Using the spin of an open shell in a 2-RDM bound: 5 electrons in 6 orbitals of BSe at 2.85 Å

BSe, with its nuclei 2.85 Å apart along z. We keep 5 electrons in 6 localized ROHF/def2-TZVP orbitals of the doublet, and freeze the other 34. Filled in the mean field: 1 = s(B), 2 = px(Se). Half filled: 3 = σ(B–Se). Empty: 4 = px(B), 5 = py(B), 6 = σ*(B–Se).

H = Σ h_pq E_pq + ½ Σ (pq|rs)(E_pq E_rs − δ_qr E_ps), where E_pq = a_p†a_q + b_p†b_q, and a and b annihilate up and down electrons. Our bounds are for this finite model, defined by these rounded integrals, with h_pq = h_qp, (pq|rs) = (qp|rs) = (rs|pq) and all others zero. All energies are in millihartree.
h11 = −1744, h22 = −1349, h33 = −1516, h44 = −1476, h55 = −1478, h66 = −1390, h13 = −66, h16 = −69, h24 = −30, h36 = −46
(11|11) = 467, (11|22) = 186, (11|33) = 357, (11|44) = 451, (11|55) = 451, (11|66) = 313, (22|22) = 401, (22|33) = 257, (22|44) = 185, (22|55) = 181, (22|66) = 304, (33|33) = 344, (33|44) = 334, (33|55) = 334, (33|66) = 329, (44|44) = 471, (44|55) = 423, (44|66) = 296, (55|55) = 471, (55|66) = 296, (66|66) = 350
(12|12) = 3, (13|13) = 71, (14|14) = 92, (15|15) = 92, (16|16) = 42, (23|23) = 11, (24|24) = 11, (25|25) = 1, (26|26) = 15, (34|34) = 16, (35|35) = 16, (36|36) = 112, (45|45) = 24, (46|46) = 13, (56|56) = 13
(11|13) = −25, (11|16) = 38, (11|24) = 34, (11|36) = 121, (22|13) = 44, (22|16) = −2, (22|24) = −34, (22|36) = −84, (33|13) = 7, (33|16) = 16, (33|24) = 9, (33|36) = 38, (44|13) = −26, (44|16) = 38, (44|24) = 36, (44|36) = 111, (55|13) = −26, (55|16) = 38, (55|24) = 31, (55|36) = 111, (66|13) = 32, (66|16) = 21, (66|24) = −4, (66|36) = −9
(12|14) = 12, (12|23) = 3, (12|26) = −3, (12|46) = 3, (13|16) = 39, (13|24) = −6, (13|36) = −33, (14|23) = 3, (14|26) = 1, (14|34) = −11, (14|46) = 14, (15|35) = −11, (15|56) = 14, (16|24) = 7, (16|36) = 20, (23|26) = −11, (23|34) = 2, (23|46) = 4, (24|36) = 27, (25|45) = 3, (26|34) = 2, (26|46) = −1, (34|46) = 10, (35|56) = 10

How cheaply can we narrow the window on the energy E of the lowest doublet, and how much comes from its spin alone? The variational 2-RDM (two-electron reduced density matrix) lower bound, or bootstrap, is a semidefinite program. Its unknowns are the one- and two-body moments (expectation values), and it minimizes ⟨H⟩ under conditions that the true state meets. The moments that it finds, the minimizer, need not be those of any state. They can be taken real, and averaged over spin rotations and the changes of orbitals' signs that leave H unchanged. For an open shell, averaging over rotations makes the program smaller but the bound weaker. We start with the sum rules ⟨N⟩ = 5, ⟨E_pq N⟩ = 5⟨E_pq⟩ and ⟨S²⟩ = ¾, and with ⟨O†O⟩ ≥ 0 for every O that removes two electrons (the P condition), adds two (Q) or moves one (G). Our plan from the start is to take the state with Sz = S in place of the average over rotations. In the first step we compare that with some cheap conditions, and then we set a target for the gap. At each later step we try further conditions, going on to larger ones, up to a limit, if none gains much. We shortlist them by their results, and from that list keep the cheapest that meets the target, or else the cheapest that gains at least two thirds as much as the best.

For orbital 1, say, α1 = a1†a1, β1 = b1†b1, α1′ = 1 − α1, n1 = E11, m1 = 2 − n1, q1 = n1 − 1, S1 is its spin, and z1, s1 and d1 project on zero, single and double occupation. A configuration lists the number of electrons in each orbital. The upper bound comes from a truncated configuration-interaction (CI) trial state, here CI in the configurations 212000, 211001, 210002, 012200, 012020, 011201, 011021, 012002, 111020, 111200, 200102 and 202100, at −5036.23. Its main configurations, with their weights rounded down, are 212000 73.3%, 211001 18.9%, 210002 2.1%, 012200 1.7%, 012020 1.7%, 011021 0.48%. We build several such states with the help of full CI, which is affordable here, and pick one with a small error. Full CI also guides the search, by showing how much is left to gain. Numbers are computed in floating point unless they are called proved. Proved bounds are rounded outwards. Unproved energies and gains can be off by 1 in their last digit, as we round them so that they add up. Working uses the printed numbers, an expectation value given without working uses the unrounded moments, and a 0 may be a small number rounded.

Step 1. P, Q and G give −5060.52, which leaves a gap of 24.29. We show a few of the moments, rounded, in units of 10⁻³. We mostly pick ones that differ a lot from the trial state's, or that a test below depends on.
moment | meaning | trial state | minimizer
q2 | excess electrons in px(Se) | −3 | 124
q3 | excess electrons in σ(B–Se) | 752 | 494
z1 | s(B) empty | 48 | 86
m1n4 | holes in s(B) times electrons in px(B) | 94 | 225
S1·S2 | spin correlation of s(B) and px(Se) | 0 | −33
S2·S4 | spin correlation of px(Se) and px(B) | 0 | −98
E42E63 | electrons from px(Se) to px(B) and from σ(B–Se) to σ*(B–Se) | −21 | −273
Against the trial state, the minimizer changes the terms of H that move no electrons by +33.8. Among the others, it saves most on moving two electrons from px(Se) and σ(B–Se) to px(B) and σ*(B–Se) (−13.2), then an electron from σ(B–Se) to σ*(B–Se) (−11.9), then an electron from s(B) to σ*(B–Se) (−6.9).

To find the numbered tests, we scan thousands of simple inequalities and equations at the minimizer, and pick a few that it breaks, favouring short ones with a large estimated gain.

(1) An odd number of electrons in s(B) and py(B) leaves a net spin. With Y = m1 − 2 q2 − 2 n4 − n5 + 1 and T = S1 − S5, Y + 2Tz is odd, so its square is at least 1, and averaging over rotations gives 3Y² + 4T² ≥ 3.
⟨Y²⟩ = ⟨5 + 3 m1 − 4 q2 − n5 + 2 z1 − 4 s2 + 8 d4 + 2 d5 − 4 m1q2 − 4 m1n4 − 2 m1n5 + 8 q2n4 + 4 q2n5 + 4 n4n5⟩ = 5000 + 3(191) − 4(124) − 89 + 2(86) − 4(871) + 8(42) + 2(38) − 4(−35) − 4(225) − 2(159) + 8(−46) + 4(−25) + 4(43) = 714
⟨T²⟩ = ⟨¾ s1 + ¾ s5 − 2 S1·S5⟩ = ¾(20) + ¾(13) − 2(3) = 18.75
⟨3Y² + 4T² − 3⟩ = 3(714) + 4(18.75) − 3000 = −783, which is impossible. The trial state gives 101.

(2) The spin of s(B) can't pair fully with px(Se) and σ*(B–Se) at once. They have spin j ≤ 1, and its product with a spin ½ is at least −(j + 1)/2. So S1·(S2 + S6) ≥ −s1.
⟨s1 + S1·S2 + S1·S6⟩ = 20 + (−33) + (−15) = −28, which is impossible. The trial state gives 4.2.

(3) The spin of px(B) can couple to s(B) only while that holds one electron, and S1·S4 is −¾ in a singlet and ¼ in a triplet. So S1·S4 ≤ ¼ s1.
⟨¼ s1 − S1·S4⟩ = ¼(20) − 15 = −10, which is impossible. The trial state gives 0.9.

Erdahl's T1 condition is ⟨O†O + OO†⟩ ≥ 0 for any sum O of products of three annihilators. The three-body terms cancel. T2 is like T1, but for products of a creator followed by two annihilators. T2′ extends T2 by letting each of its two squares add its own single annihilators, on any of the same orbitals, to O. Three sets in braces give the orbitals for each of O's three factors. Doublet or quartet limits O to that spin. We can ask that a few orbitals have a positive reduced density matrix, with only the electron numbers and spins that the other orbitals can complete. Its higher moments are new unknowns, shared with any other condition on those orbitals.
A condition's cost is its number of Lagrange multipliers: one for an equation or inequality, and r(r + 1)/2 for each spin block with r rows, which makes 2034 for P, Q and G. Its least eigenvalue is that of its matrix at the current minimizer, in the moments' units, with a row for each distinct product of operators. Its gain is the rise in the bound when we add it and solve again. A density matrix has a row for each allowed state. Higher moments are chosen to make the least eigenvalue as large as possible, even where kept conditions share them.
Instead of averaging over rotations, we can take the member |ψ⟩ of the multiplet with Sz = S. Its up and down moments are then separate unknowns, the sum rules say that N↑ − 3, N↓ − 2 and S₊ = Σ a_p†b_p annihilate it, and each block has one change in Sz instead of one spin.
To search for good orbitals for a type of condition, we estimate the gains of many choices, solve with up to three of the most promising, and list the best. Other candidates may just take the orbitals of a numbered test. In all we solve with 16 conditions, and list 10.
condition | cost | least eigenvalue | gain
(2) alone | 1 | – | 0.32
(3) alone | 1 | – | 0.49
(1) alone | 1 | – | 0.65
(3) for every choice of orbitals | 30 | – | 0.72
density matrix of {1,2,6} | 104 | −1.5 | 1.10
doublet T1 on {2,6}{3,4}{2,3,6} | 105 | −25 | 1.37
T2′ on {1,6}†{1}{1,3,6} | 146 | −33 | 2.44
T2 on {1}†{1,3}{2,3,4,6} | 148 | −28 | 3.08
doublet T2 on {1,3}†{1,6}{1,2,3,4} | 465 | −34 | 3.44
P, Q and G for Sz = S | 5772 | – | 6.20
Taking Sz = S gains most in this table, but we put a low cap on the others' cost. Adding all of T1 instead would gain 5.92 at a cost of 2695. As planned, we take Sz = S from now on, and the gap falls to 18.09. We set a target of 5.

Step 2.
moment | meaning | trial state | minimizer
q3 | excess electrons in σ(B–Se) | 752 | 543
z1 | s(B) empty | 48 | 83
α2 − β2 | spin density of px(Se) | 973 | 787
α3 − β3 | spin density of σ(B–Se) | −54 | 64
E63 | an electron from σ(B–Se) to σ*(B–Se) | −443 | −426

The negative eigenvalues of the whole T1 matrix, over spin orbitals, add up to −413 in those units, with most weight on products of the orbitals 136 (8%), 146 (7%), 236 (7%) and 223 (7%). Those of T2 add up to −2306, led by 1†13 (4%), 1†16 (4%), 6†36 (3%) and 3†16 (3%).

(4) X = α1′ + β2 − β1′ takes integer values, so X(X − 1) ≥ 0.
⟨½X(X − 1)⟩ = ⟨β1′ − α1′β1′ + α1′β2 − β1′β2⟩ = 96 − 83 + 14 − 36 = −9, which is impossible. The trial state gives 2.2. Mixing in 9/11.2 ≈ 80% of the trial state would repair it, so alone it can close at most that much of the gap.

(5) In a doublet, the spins of s(B) and px(Se) are correlated equally along every axis, since 3 S1z S2z − S1·S2 has spin 2, which can't couple ½ to ½.
⟨3 S1z S2z − S1·S2⟩ = ⟨−½ α1′α2 + ½ β1′α2 + ½ α1′β2 + a1†b2†b1a2 − ½ β1′β2⟩ = −½(71) + ½(58) + ½(14) + 12 − ½(36) = −5.5, which is impossible.

Braces limit O to some orbitals. Spin-resolved P, Q and G count only the part of O|ψ⟩ whose spin equals its Sz = M ≥ 0. With O′ = [S₊, O] and O″ = [S₊, O′], its squared norm is ⟨O†O⟩ − ⟨O′†O′⟩/(2M + 2) + ⟨O″†O″⟩/(2(2M + 2)(2M + 3)). The quadrupole sum rules say that all two-body operators of spin 2 have zero expectation in a doublet.
We solve with 13 conditions, and list 10.
condition | cost | least eigenvalue | gain
(4) alone | 1 | – | 0.07
(4) for every choice of orbitals | 30 | – | 0.07
T1 on {2,3,6} | 92 | −17 | 0.84
quadrupole sum rules | 120 | – | 0.48
T1 on {2}{2,3,6}{3,4,6} | 222 | −27 | 1.92
T2 on {1,3}†{1}{2,3,6} | 384 | −29 | 2.32
density matrices of {1,3,6}, {2,3,6} and {2,4,5} | 654 | – | 8.68
spin-resolved Q | 786 | −2.0 | 0.07
spin-resolved P | 786 | −8.4 | 0.09
spin-resolved G | 3294 | −11 | 0.58
We keep the density matrices of {1,3,6}, {2,3,6} and {2,4,5}, and the gap falls to 9.41.

Step 3. The unit is now 10⁻⁴.
moment | meaning | trial state | minimizer
q3 | excess electrons in σ(B–Se) | 7517 | 6256
α2 − β2 | spin density of px(Se) | 9729 | 8769
α3 − β3 | spin density of σ(B–Se) | −542 | 253
S2·S4 | spin correlation of px(Se) and px(B) | 0 | −274
E42E63 | electrons from px(Se) to px(B) and from σ(B–Se) to σ*(B–Se) | −207 | −1552

The negative eigenvalues of T1 add up to −2069, led by 223 (9%), 236 (8%), 145 (8%) and 134 (7%). Those of T2 add up to −11260, led by 4†24 (4%), 1†12 (4%), 1†14 (4%) and 2†14 (3%).

(6) In a doublet, the spins of px(Se) and σ(B–Se) are correlated equally along every axis, since S2·S3 − 3 S2z S3z has spin 2, which can't couple ½ to ½.
⟨S2·S3 − 3 S2z S3z⟩ = ⟨−½ α2α3 + ½ β2α3 + ½ α2β3 − a2†b3†b2a3 − ½ β2β3⟩ = −½(7955) + ½(620) + ½(7906) − 347 − ½(50) = −86.5, which is impossible.

We solve with 26 conditions, and list 12. From a long list like this one we also drop some at random, but never the best of all.
condition | cost | least eigenvalue | gain
T2 on {1,3}†{2}{1,2} | 78 | −120 | 0.52
quadrupole sum rules | 120 | – | 0.50
T2′ on {1,2} | 216 | −38 | 0.08
T1 on {2,4}{2,4}{1,3,6} | 252 | −147 | 1.09
T2 on {1,3}†{1}{2,3,6} | 384 | −102 | 0.41
T1 on {2}{2,3,6}{1,3,4,6} | 492 | −139 | 1.39
density matrices of {1,2,3}, {1,2,4} and {1,4,6} | 654 | – | 1.16
spin-resolved P | 786 | −21 | 0.04
spin-resolved Q | 786 | −19 | 0.03
density matrices of {1,2,3}, {1,2,4}, {1,3,4} and {1,4,6} | 872 | – | 1.26
T1 on {1,2,3,4,6} | 2660 | −178 | 1.97
spin-resolved G | 3294 | −58 | 0.33
We keep T1 on {2}{2,3,6}{1,3,4,6}, and the gap falls to 8.02.

Step 4.
moment | meaning | trial state | minimizer
s2 | px(Se) singly occupied | 9967 | 9437
z1 | s(B) empty | 482 | 619
α2 − β2 | spin density of px(Se) | 9729 | 8798
α3 − β3 | spin density of σ(B–Se) | −542 | 173
E42E63 | electrons from px(Se) to px(B) and from σ(B–Se) to σ*(B–Se) | −207 | −1248
Against the trial state, the minimizer changes the terms of H that move no electrons by +14.3. Among the others, it saves most on moving two electrons from px(Se) and σ(B–Se) to px(B) and σ*(B–Se) (−5.6), then an electron from s(B) to σ*(B–Se) (−4.0), then an electron from s(B) to σ(B–Se) (−3.0).

The negative eigenvalues of T1 add up to −1082, led by 114 (12%), 145 (9%), 236 (8%) and 146 (7%). Those of T2 add up to −7512, led by 4†24 (4%), 1†14 (4%), 1†12 (4%) and 2†14 (3%).

(7) X = α1′ + β2 + β6 − β1′ takes integer values, so X(X − 1) ≥ 0.
⟨½X(X − 1)⟩ = ⟨β1′ − α1′β1′ + α1′β2 − β1′β2 + α1′β6 − β1′β6 + β2β6⟩ = 752 − 619 + 73 − 255 + 174 − 212 + 48 = −39, which is impossible. The trial state gives 21.5.

(8) In a doublet, the spins of s(B) and px(B) are correlated equally along every axis, since S1·S4 − 3 S1z S4z has spin 2, which can't couple ½ to ½.
⟨S1·S4 − 3 S1z S4z⟩ = ⟨½ α1′α4 − ½ β1′α4 − ½ α1′β4 − a1†b4†b1a4 + ½ β1′β4⟩ = ½(393) − ½(493) − ½(376) − (−32) + ½(318) = −47, which is impossible.

We solve with 15 conditions, and list 12.
condition | cost | least eigenvalue | gain
(7) for every choice of orbitals | 60 | – | 0.08
quadrupole sum rules | 120 | – | 0.60
spin-resolved P | 786 | −23 | 0.04
spin-resolved Q | 786 | −10 | 0.03
density matrices of {1,2,3}, {1,2,4}, {1,3,4} and {1,4,6} | 872 | – | 0.86
T1 on {1,2,3,4,6} | 2660 | −104 | 0.58
spin-resolved G | 3294 | −34 | 0.30
T2 on {1,3,4,6}†{1,2}{1,2,3,4} | 5112 | −152 | 0.81
all of T1 | 8610 | −156 | 1.38
T2′ on {1,2,3,6} | 9912 | −106 | 0.90
T2 on {1,2,3,4,6}†{2,6}{1,2,3,4,6} | 14600 | −147 | 1.14
T2′ on {1,3,4,5,6} | 36960 | −232 | 2.70
We keep T2′ on {1,3,4,5,6}, and the gap falls to 5.32.

Step 5.
moment | meaning | trial state | minimizer
s2 | px(Se) singly occupied | 9967 | 9679
α2 − β2 | spin density of px(Se) | 9729 | 9177
α3 − β3 | spin density of σ(B–Se) | −542 | −174
S2·S4 | spin correlation of px(Se) and px(B) | 0 | −143
E42E63 | electrons from px(Se) to px(B) and from σ(B–Se) to σ*(B–Se) | −207 | −1009

The negative eigenvalues of T1 add up to −386, led by 236 (17%), 226 (11%), 224 (10%) and 223 (9%).

(9) O = a4b5 leads to M = ½, and has O′ = b5b4 and O″ = 0.
⟨O†O⟩ = ⟨α4β5⟩ = 4
⟨O′†O′⟩ = ⟨β4β5⟩ = 32
So the part with that spin has a squared norm proportional to 3⟨O†O⟩ − ⟨O′†O′⟩ = 3(4) − 32 = −20, which is impossible. The trial state gives 0.

(10) In a doublet, the spins of σ(B–Se) and px(B) are correlated equally along every axis, since 3 S3z S4z − S3·S4 has spin 2, which can't couple ½ to ½.
⟨3 S3z S4z − S3·S4⟩ = ⟨½ α3α4 − ½ β3α4 − ½ α3β4 + a3†b4†b3a4 + ½ β3β4⟩ = ½(301) − ½(261) − ½(245) + (−12) + ½(182) = −23.5, which is impossible.

condition | cost | least eigenvalue | gain
(9) alone | 1 | – | 0.01
quadrupole sum rules | 120 | – | 0.30
spin-resolved P | 786 | −8.4 | 0.02
spin-resolved Q | 786 | −5.4 | 0.01
density matrices of {1,2,3}, {1,2,4}, {1,2,5} and {1,2,6} | 872 | – | 0.04
spin-resolved G | 3294 | −18 | 0.14
all of T1 | 8610 | −65 | 0.47
We keep all of T1, and the gap falls to 4.85.

That meets the target. All three spin-resolved conditions and the quadrupole sum rules, in place of our additions, would leave 16.45. Leaving out each addition in turn would lose 0.84, 0.00, 1.79 and 0.47. So T1 on {2}{2,3,6}{1,3,4,6}, the costliest that the target can spare, could now be dropped, which would save 492 and leave a gap of 4.85. For comparison, P, Q and G for Sz = S would leave 11.18 with all of T1 at a cost of 8610, or 3.12 with all of T2′ at a cost of 109632.

For the conditions that we kept, the Lagrange multipliers write H as a constant plus terms with nonnegative expectation values (a sum-of-squares certificate, too long to print). Rounding them and the trial state, checking in exact arithmetic and rounding the result outwards proves −5041.09 ≤ E ≤ −5036.23.
Evaluating the certificate in the trial state shows where the remaining gap is, rounded so as to add up: 0.49 in P, 0.14 in Q, 1.98 in G, 0.56 in the density matrices of {1,3,6}, {2,3,6} and {2,4,5}, 0.91 in T2′ on {1,3,4,5,6} and 0.77 in all of T1. The other condition has under 0.01. Full CI gives −5039.02, so 2.79 of the gap is the trial state's own error.